Conditions for an energy difference from 2-RDM bounds: 6 electrons in 6 orbitals of maleimide with its N–H10 bond stretched to 2.15 Å

Maleimide (C₄H₃NO₂, SMILES O=C1C=CC(=O)N1, with its heavy atoms numbered from the left), with its N–H10 bond stretched from 1.01 to 2.15 Å. Bond lengths in Å: O1–C2 1.20; C2–N 1.38. We keep 6 electrons in 6 localized RHF/6-31G orbitals, and freeze the other 44. Filled in the mean field: 1 = σ(C2–N), 2 = σ(N–H10), 3 = π(O1–C2). Empty: 4 = σ*(N–H10), 5 = π*(O1–C2), 6 = σ*(C2–N).

H = Σ h_pq E_pq + ½ Σ (pq|rs)(E_pq E_rs − δ_qr E_ps), where E_pq = a_p†a_q + b_p†b_q, and a and b annihilate up and down electrons. Our bounds are for this finite model, defined by these rounded integrals, with h_pq = h_qp, (pq|rs) = (qp|rs) = (rs|pq) and all others zero. Repulsion integrals under 8 were replaced by their mean field. All energies are in millihartree.
h11 = −3180, h22 = −2525, h33 = −2228, h44 = −1824, h55 = −2031, h66 = −2082, h12 = −352, h14 = 134, h16 = 96, h24 = −421, h26 = 110, h35 = 123, h46 = 17
(11|11) = 739, (11|22) = 434, (11|33) = 335, (11|44) = 337, (11|55) = 446, (11|66) = 675, (22|22) = 577, (22|33) = 219, (22|44) = 461, (22|55) = 274, (22|66) = 419, (33|33) = 587, (33|44) = 187, (33|55) = 499, (33|66) = 379, (44|44) = 524, (44|55) = 222, (44|66) = 318, (55|55) = 533, (55|66) = 485, (66|66) = 675
(12|12) = 32, (14|14) = 30, (15|15) = 20, (16|16) = 163, (24|24) = 150, (26|26) = 24, (35|35) = 144, (36|36) = 10, (46|46) = 15, (56|56) = 31
(11|12) = 76, (11|14) = −69, (11|16) = −36, (11|24) = 117, (11|26) = −48, (11|35) = −88, (11|46) = 11, (22|12) = 16, (22|16) = −104, (22|24) = 127, (22|26) = −10, (22|35) = −30, (22|46) = 14, (33|12) = 25, (33|14) = −18, (33|16) = 66, (33|24) = 30, (33|26) = −9, (33|35) = 103, (33|46) = −13, (44|12) = −13, (44|14) = 30, (44|16) = −67, (44|24) = −22, (44|35) = −19, (44|46) = 10, (55|12) = 32, (55|14) = −34, (55|16) = 78, (55|24) = 56, (55|26) = −16, (55|35) = −15, (55|46) = −10, (66|12) = 64, (66|14) = −62, (66|24) = 121, (66|26) = −40, (66|35) = −83
(12|16) = −14, (12|24) = 28, (12|26) = −24, (12|46) = −8, (13|15) = −11, (13|36) = 8, (13|56) = −14, (14|24) = −35, (14|35) = 12, (14|46) = −12, (15|36) = −12, (15|56) = 19, (16|24) = −49, (16|26) = 14, (16|35) = −26, (16|46) = −24, (24|26) = −10, (24|35) = −13, (24|46) = 9, (26|46) = 10, (36|56) = −14

Let Δ be the energy of the lowest triplet with 6 electrons less that of the lowest singlet with 6, which is a spin gap within these orbitals. The difference of two lower bounds only estimates Δ. A rigorous window takes each lower bound against the other state's upper bound, so its width is the sum of the two gaps. Which conditions narrow it? The variational 2-RDM (two-electron reduced density matrix) lower bound, or bootstrap, is a semidefinite program. Its unknowns are the one- and two-body moments (expectation values), and it minimizes ⟨H⟩ under conditions that the true state meets. The moments that it finds, the minimizer, need not be those of any state. They can be taken real, and averaged over spin rotations and the changes of orbitals' signs that leave H unchanged. For an open shell, averaging over rotations makes the program smaller but the bound weaker. We start with the sum rules ⟨N⟩ = 6, ⟨E_pq N⟩ = 6⟨E_pq⟩ and ⟨S²⟩ = 0 for the singlet, or ⟨N⟩ = 6, ⟨E_pq N⟩ = 6⟨E_pq⟩ and ⟨S²⟩ = 2 for the triplet, and with ⟨O†O⟩ ≥ 0 for every O that removes two electrons (the P condition), adds two (Q) or moves one (G). At each step we try further conditions, going on to larger ones, up to a limit, if none gains much. We shortlist them by their results, and from that list keep for both states the cheapest that narrows the window at least three quarters as much as the best. Where a cost differs between the states we give the larger.

For orbital 1, say, α1 = a1†a1, β1 = b1†b1, α1′ = 1 − α1, n1 = E11, m1 = 2 − n1, q1 = n1 − 1, S1 is its spin, and s1 projects on single occupation. Numbers are computed in floating point unless they are called proved. Proved bounds are rounded outwards. Unproved energies and gains can be off by 1 in their last digit, as we round them so that they add up. Working uses the printed numbers, an expectation value given without working uses the unrounded moments, and a 0 may be a small number rounded.

The upper bounds come from trial states. Their main configurations are given as the number of electrons in each orbital, with their weights rounded down.
With 6 electrons, the lowest singlet eigenvector is at −10158.694, with 222000 88.5%, 202200 4.8%, 220020 2.1%, 112200 1.3%, 212100 1.2%, 022002 0.41%.
With 6 electrons, the lowest triplet eigenvector is at −10040.323, with 212100 78.9%, 122100 16.7%, 210120 2.1%, 211110 0.57%, 120120 0.48%, 012102 0.39%.
They put Δ at 118.371.

Step 1. P, Q and G leave gaps of 3.984 and 13.045. So the difference of the two lower bounds has an error of −9.061, and the window on Δ has width 17.029.

We look at the singlet. We show a few of the moments, rounded, in units of 10⁻⁴. We mostly pick ones that differ a lot from the trial state's, or that a test below depends on.
moment | meaning | trial state | minimizer
m2m3 | holes in σ(N–H10) times holes in π(O1–C2) | 93 | 812
m3n4 | holes in π(O1–C2) times electrons in σ*(N–H10) | 115 | 934
m3n5 | holes in π(O1–C2) times electrons in π*(O1–C2) | 1036 | 1137
m3n6 | holes in π(O1–C2) times electrons in σ*(C2–N) | 16 | 121
n4n5 | electrons in σ*(N–H10) times electrons in π*(O1–C2) | 115 | 917
E53² | a pair from π(O1–C2) to π*(O1–C2) | −3072 | −3194
E61² | a pair from σ(C2–N) to σ*(C2–N) | −1344 | −1440
Against the trial state, the minimizer changes the terms of H that move no electrons by +2.15. Among the others, it saves most on moving a pair from π(O1–C2) to π*(O1–C2) (−1.77), then a pair from σ(C2–N) to σ*(C2–N) (−1.56), then two electrons from σ(C2–N) and σ(N–H10) to σ*(N–H10) and σ*(C2–N) (−1.35).
With K = n4 + n5 + n6 electrons excited, ⟨K(K − 1)⟩/⟨K⟩ would be 1 for double excitations alone. It is 1.03 in the trial state and 1.87 in the minimizer, whose excitations come in larger bunches.

To find the numbered tests, we scan thousands of simple inequalities at the minimizer, and pick a few that it breaks, favouring short ones with a large estimated gain.

(1) X = α5 + β6 − α3′ takes integer values, so X(X − 1) ≥ 0.
⟨½X(X − 1)⟩ = ⟨α3′ − α3′α5 − α3′β6 + α5β6⟩ = 300 − 298 − 34 + 25 = −7, which is impossible. The trial state gives 3. Mixing in 7/10 ≈ 70% of the trial state would repair it, so alone it can close at most that much of the gap.

We look at the triplet. The unit is now 10⁻³.
moment | meaning | trial state | minimizer
q4 | excess electrons in σ*(N–H10) | −2 | −109
s4 | σ*(N–H10) singly occupied | 998 | 875
m3n5 | holes in π(O1–C2) times electrons in π*(O1–C2) | 115 | 212
S3·S4 | spin correlation of π(O1–C2) and σ*(N–H10) | 0 | 28
E53² | a pair from π(O1–C2) to π*(O1–C2) | −318 | −417
Against the trial state, the minimizer changes the terms of H that move no electrons by +5.20. Among the others, it saves most on moving a pair from π(O1–C2) to π*(O1–C2) (−14.26), then a pair from σ(N–H10) to σ*(N–H10) (−8.90), then a pair from σ(C2–N) to σ*(C2–N) (−4.81).

(2) X = α3′ + α4 − α5 takes integer values, so X(X − 1) ≥ 0.
⟨½X(X − 1)⟩ = ⟨α5 + α3′α4 − α3′α5 − α4α5⟩ = 57 + 21 − 56 − 37 = −15, which is impossible. The trial state gives 0.2.

(3) The spin of σ*(N–H10) can couple to π(O1–C2) only while that holds one electron, and S3·S4 is −¾ in a singlet and ¼ in a triplet. So S3·S4 ≤ ¼ s3.
⟨¼ s3 − S3·S4⟩ = ¼(28) − 28 = −21, which is impossible. The trial state gives 2.9.

Erdahl's T1 condition is ⟨O†O + OO†⟩ ≥ 0 for any sum O of products of three annihilators. The three-body terms cancel. T2 is like T1, but for products of a creator followed by two annihilators. T2′ extends T2 by letting each of its two squares add its own single annihilators, on any of the same orbitals, to O. Three sets in braces give the orbitals for each of O's three factors. Doublet or quartet limits O to that spin. We can ask that a few orbitals have a positive reduced density matrix, with only the electron numbers and spins that the other orbitals can complete. Its higher moments are new unknowns, shared with any other condition on those orbitals.
A condition's cost is its number of Lagrange multipliers: one for an equation or inequality, and r(r + 1)/2 for each spin block with r rows, which makes 2034 for P, Q and G. Its gain is the rise in the bound when we add it and solve again.
To search for good orbitals for a type of condition, we estimate the gains of many choices for one state, solve with up to three of the most promising, and list the best for that state. Other candidates may just take the orbitals of a numbered test. In all we solve with 16 conditions, and list 10.
condition | cost | singlet's gain | triplet's gain | error | width
(1) alone | 1 | 0.062 | 0.000 | −9.123 | 16.967
(3) alone | 1 | 0.000 | 2.070 | −6.991 | 14.959
doublet T2 on {4}†{3}{5} | 3 | 0.000 | 4.602 | −4.459 | 12.427
density matrix of {3,4} | 15 | 0.000 | 2.070 | −6.991 | 14.959
T2′ on {4}†{3}{5} | 37 | 0.000 | 4.602 | −4.459 | 12.427
(2) for every choice of orbitals | 60 | 0.005 | 2.184 | −6.882 | 14.840
T1 on {5}{3,4}{1,2,3} | 81 | 0.097 | 8.335 | −0.823 | 8.597
density matrix of {3,5,6} | 105 | 0.243 | 0.520 | −8.784 | 16.266
density matrix of {3,4,5} | 105 | 0.458 | 5.341 | −4.178 | 11.230
quartet T2 on {1,4,6}†{1,4,6}{2,4,6} | 171 | 0.494 | 0.009 | −9.546 | 16.526
We keep T1 on {5}{3,4}{1,2,3}, and the gaps become 3.887 and 4.710.

Step 2. The triplet has the larger gap. The unit is now 10⁻⁴.
moment | meaning | trial state | minimizer
q4 | excess electrons in σ*(N–H10) | −16 | −376
s4 | σ*(N–H10) singly occupied | 9981 | 9584
q4n5 | excess electrons in σ*(N–H10) times electrons in π*(O1–C2) | 0 | 448
S4·S6 | spin correlation of σ*(N–H10) and σ*(C2–N) | 3 | 34
E61² | a pair from σ(C2–N) to σ*(C2–N) | −1151 | −1446

The negative eigenvalues of the whole T1 matrix, over spin orbitals, add up to −1721 in those units, with most weight on products of the orbitals 344 (26%), 225 (18%), 125 (8%) and 156 (6%). Those of T2 add up to −5488, led by 5†44 (8%), 2†34 (7%), 4†25 (6%) and 3†22 (6%).

(4) An orbital that is empty or doubly occupied acts as a spin ½ (Anderson's pseudospin), which adding a pair flips. W = ¼[(n4 − 1)(n5 − 1) − (E45² + E54²)] is a product of the pseudospins of σ*(N–H10) and π*(O1–C2). It is ¼ or −¾ if neither is singly occupied, and otherwise 0. So W ≤ ¼(1 − s4).
⟨¼(1 − s4) − W⟩ = ⟨¼ + ¼ q4 − ¼ s4 − ¼ q4n5 + ½ E54²⟩ = 2500 + ¼(−376) − ¼(9584) − ¼(448) + ½(3) = −100.5, which is impossible. The trial state gives 1.1.

(5) W = S1·S6 − 3 S4·S6 vanishes unless σ*(C2–N) has an unpaired electron. If only orbital 1 has one too, W ≥ −¾, and if only 4 has, W ≥ −¾. If both have, W is −½ in the quartet and ½ ± ½√13 in the doublets. So, rounding down, W ≥ −(11/8) s6.
⟨(11/8) s6 + S1·S6 − 3 S4·S6⟩ = (11/8)(35) + (−4) − 3(34) ≈ −58, which is impossible. The trial state gives 36. So alone it can close at most 58/94 ≈ 62% of the gap.

Braces limit O to some orbitals.
We solve with 25 conditions, and list 11. From a long list like this one we also drop some at random, but never the best of all for that state.
condition | cost | singlet's gain | triplet's gain | error | width
(4) alone | 1 | 0.000 | 0.171 | −0.652 | 8.426
(5) alone | 1 | 0.000 | 0.158 | −0.665 | 8.439
density matrix of {4,5} | 15 | 0.000 | 0.182 | −0.641 | 8.415
density matrix of {4,6} | 15 | 0.000 | 0.351 | −0.472 | 8.246
T1 on {6}{1,4}{1,2,6} | 51 | 0.102 | 0.861 | −0.064 | 7.634
T2 on {1,2,4,6}†{3,5}{3,5} | 146 | 0.833 | 0.456 | −1.200 | 7.308
quartet T2 on {1,3,5}†{1,2,6}{2,3,6} | 171 | 0.062 | 0.019 | −0.866 | 8.516
T1 on {1,2,4,6} | 220 | 0.774 | 1.411 | −0.186 | 6.412
quartet T2 on {1,2,3,5}†{1,5,6}{2,5,6} | 300 | 0.255 | 0.027 | −1.051 | 8.315
T2 on {4,6}†{5,6}{1,2,3} | 378 | 0.116 | 1.017 | +0.078 | 7.464
T1 on {2,6}{1,5,6}{2,4,5} | 396 | 0.326 | 1.527 | +0.378 | 6.744
We keep T1 on {1,2,4,6}, and the gaps become 3.113 and 3.299.

Step 3. The triplet has the larger gap.
moment | meaning | trial state | minimizer
q4 | excess electrons in σ*(N–H10) | −16 | −269
s4 | σ*(N–H10) singly occupied | 9981 | 9700
q4n5 | excess electrons in σ*(N–H10) times electrons in π*(O1–C2) | 0 | 376
S3·S6 | spin correlation of π(O1–C2) and σ*(C2–N) | 1 | 25
E61² | a pair from σ(C2–N) to σ*(C2–N) | −1151 | −1302

(6) The spin of π(O1–C2) can couple to σ*(C2–N) only while that holds one electron. So S3·S6 ≤ ¼ s6.
⟨¼ s6 − S3·S6⟩ = ¼(36) − 25 = −16, which is impossible. The trial state gives 8.4.

(7) W = ¼[(n4 − 1)(n5 − 1) + (E45² + E54²)] is a product of the pseudospins of σ*(N–H10) and π*(O1–C2). It is ¼ or −¾ if neither is singly occupied, and otherwise 0. So W ≤ ¼(1 − s4).
⟨¼(1 − s4) − W⟩ = ⟨¼ + ¼ q4 − ¼ s4 − ¼ q4n5 − ½ E54²⟩ = 2500 + ¼(−269) − ¼(9700) − ¼(376) − ½(0) ≈ −86, which is impossible. The trial state gives 1.1.

We solve with 21 conditions, and list 11.
condition | cost | singlet's gain | triplet's gain | error | width
density matrix of {4,5} | 15 | 0.000 | 0.156 | −0.030 | 6.256
density matrix of {3,6} | 15 | 0.000 | 0.170 | −0.016 | 6.242
(7) for every choice of orbitals | 30 | 0.000 | 0.153 | −0.033 | 6.259
(6) for every choice of orbitals | 30 | 0.000 | 0.184 | −0.002 | 6.228
doublet T2 on {1,2,6}†{3,5}{3,4,5} | 300 | 0.486 | 0.592 | −0.080 | 5.334
T2 on {1,2,6}†{3,5}{3,4,5} | 345 | 0.486 | 0.592 | −0.080 | 5.334
doublet T2 on {3,5}†{1,2,4}{1,4,6} | 406 | 0.917 | 1.273 | +0.170 | 4.222
T2′ on {3,5}†{1,2,6}{1,2,6} | 427 | 0.511 | 0.797 | +0.100 | 5.104
T1 on {1,2,3,5,6} | 875 | 1.162 | 1.598 | +0.250 | 3.652
T1 on {3,5}{1,2,4,6}{3,4,5,6} | 925 | 1.236 | 1.506 | +0.084 | 3.670
T2′ on {1,2,5,6}†{3,5}{3,4,5} | 1068 | 0.561 | 0.643 | −0.104 | 5.208
We keep doublet T2 on {3,5}†{1,2,4}{1,4,6}, and the gaps become 2.196 and 2.026.

Step 4. The singlet has the larger gap.
moment | meaning | trial state | minimizer
m1m3 | holes in σ(C2–N) times holes in π(O1–C2) | 37 | 168
m3n4 | holes in π(O1–C2) times electrons in σ*(N–H10) | 115 | 363
m3n5 | holes in π(O1–C2) times electrons in π*(O1–C2) | 1036 | 1087
n4n5 | electrons in σ*(N–H10) times electrons in π*(O1–C2) | 115 | 362
E61E42 | electrons from σ(C2–N) to σ*(C2–N) and from σ(N–H10) to σ*(N–H10) | 755 | 861
⟨K(K − 1)⟩/⟨K⟩ is 1.33, against 1.03 in the trial state.

(8) This tests the amplitude for moving a pair from σ(C2–N) to π(O1–C2) with the T1 operators u = a3b3a5 and v = a1b1a5, writing (u,v) for ⟨u†v + vu†⟩.
(u,u) = ⟨α3β3α5 + α3′β3′α5′⟩ = ⟨α5 + α3′β3′ − α3′α5 − β3′α5⟩ = 288 + 256 − 285 − 258 = 1
(v,v) = ⟨α1β1α5 + α1′β1′α5′⟩ = ⟨α5 + α1′β1′ − α1′α5 − β1′α5⟩ = 288 + 77 − 39 − 44 = 282
(u,v) = ⟨a3†b3†b1a1⟩ = 58
For O = 7u − v, (O,O) = 49(1) + 282 − 14(58) = −481, which is impossible. The trial state gives 145.

(9) This tests the amplitude for moving a pair from σ(C2–N) to π(O1–C2) with the T2 operators u = a1†a3a5, v = b3†b1a5 and w = b6†a5b5.
(u,u) = ⟨α1′α3α5 + α1α3′α5′⟩ = ⟨α3′ − α1′α3′ + α1′α5 − α3′α5⟩ = 289 − 40 + 39 − 285 = 3
(v,v) = ⟨β1β3′α5 + β1′β3α5′⟩ = ⟨β1′ − β1′β3′ − β1′α5 + β3′α5⟩ = 171 − 40 − 44 + 258 = 345
(w,w) = ⟨α5β5β6′ + α5′β5′β6⟩ = ⟨β6 + α5β5 − α5β6 − β5β6⟩ = 67 + 264 − 20 − 16 = 295
(u,v) = ⟨a3†b3†b1a1⟩ = 58
(u,w) = ⟨−a3†b6†b5a1⟩ = −37
(v,w) = ⟨−b1†b6†b5b3⟩ = −1
For O = 8u − v + w, (O,O) = 64(3) + 345 + 295 − 16(58) + 16(−37) − 2(−1) = −686, which is impossible. The trial state gives 264.

We solve with 10 conditions, and list 7.
condition | cost | singlet's gain | triplet's gain | error | width
(8) with any coefficients | 3 | 0.184 | 0.101 | +0.087 | 3.937
T1 on {1,3,5} | 37 | 0.226 | 0.157 | +0.101 | 3.839
density matrix of {1,3,5,6} | 860 | 0.924 | 0.685 | −0.069 | 2.613
density matrix of {1,2,3,5} | 860 | 0.485 | 0.716 | +0.401 | 3.021
T1 on {1,2,3,5,6} | 875 | 0.765 | 0.758 | +0.163 | 2.699
doublet T2 on {1,3,5,6}†{3,5}{1,5,6} | 990 | 0.485 | 0.000 | −0.315 | 3.737
T2 on {1,3,4,5,6}†{1,3}{5,6} | 1030 | 0.423 | 0.011 | −0.242 | 3.788
We keep the density matrix of {1,3,5,6}, and the gaps become 1.272 and 1.341.

Step 5. The triplet has the larger gap.
moment | meaning | trial state | minimizer
q4 | excess electrons in σ*(N–H10) | −16 | −123
s4 | σ*(N–H10) singly occupied | 9981 | 9861
q2q4 | excess electrons in σ(N–H10) times excess electrons in σ*(N–H10) | −3 | −120
E53 | an electron from π(O1–C2) to π*(O1–C2) | −1088 | −1072
E42² | a pair from σ(N–H10) to σ*(N–H10) | 0 | −53

We solve with 15 conditions, and list 7.
condition | cost | singlet's gain | triplet's gain | error | width
quartet T2 on {1,2,3,4,6}†{1,2}{2,5,6} | 325 | 0.004 | 0.013 | −0.060 | 2.596
quartet T2 on {1,2,3,4,5}†{1,4,6}{2,4,6} | 465 | 0.030 | 0.000 | −0.099 | 2.583
density matrix of {1,2,4,6} | 860 | 0.390 | 0.444 | −0.015 | 1.779
T2 on {3,4,5}†{1,2,6}{1,4,6} | 1074 | 0.010 | 0.096 | +0.017 | 2.507
T1 on {3,5}{1,2,4,6}{1,2,3,4,6} | 1126 | 0.121 | 0.461 | +0.271 | 2.031
T2 on {1,2,4,6} | 2380 | 0.129 | 0.102 | −0.096 | 2.382
all of T1 | 2695 | 0.227 | 0.685 | +0.389 | 1.701
We keep the density matrix of {1,2,4,6}, and the gaps become 0.882 and 0.897.

For comparison, P, Q and G would leave 1.179 and 0.747 with all of T1 at a cost of 2695, or 0.076 and 0.241 with all of T2′ at a cost of 30201.

For the member of the multiplet with Sz = S, which S₊ annihilates, instead of the average over rotations, P, Q and G alone would cost 5772 and leave an energy gap of 1.226 for the triplet.

For the conditions that we kept, the Lagrange multipliers write H as a constant plus terms with nonnegative expectation values (a sum-of-squares certificate, too long to print). Rounding them and the trial states, checking in exact arithmetic and rounding the result outwards proves −10159.577 ≤ E(singlet) ≤ −10158.693 and −10041.220 ≤ E(triplet) ≤ −10040.322.
So 117.473 ≤ Δ ≤ 119.255.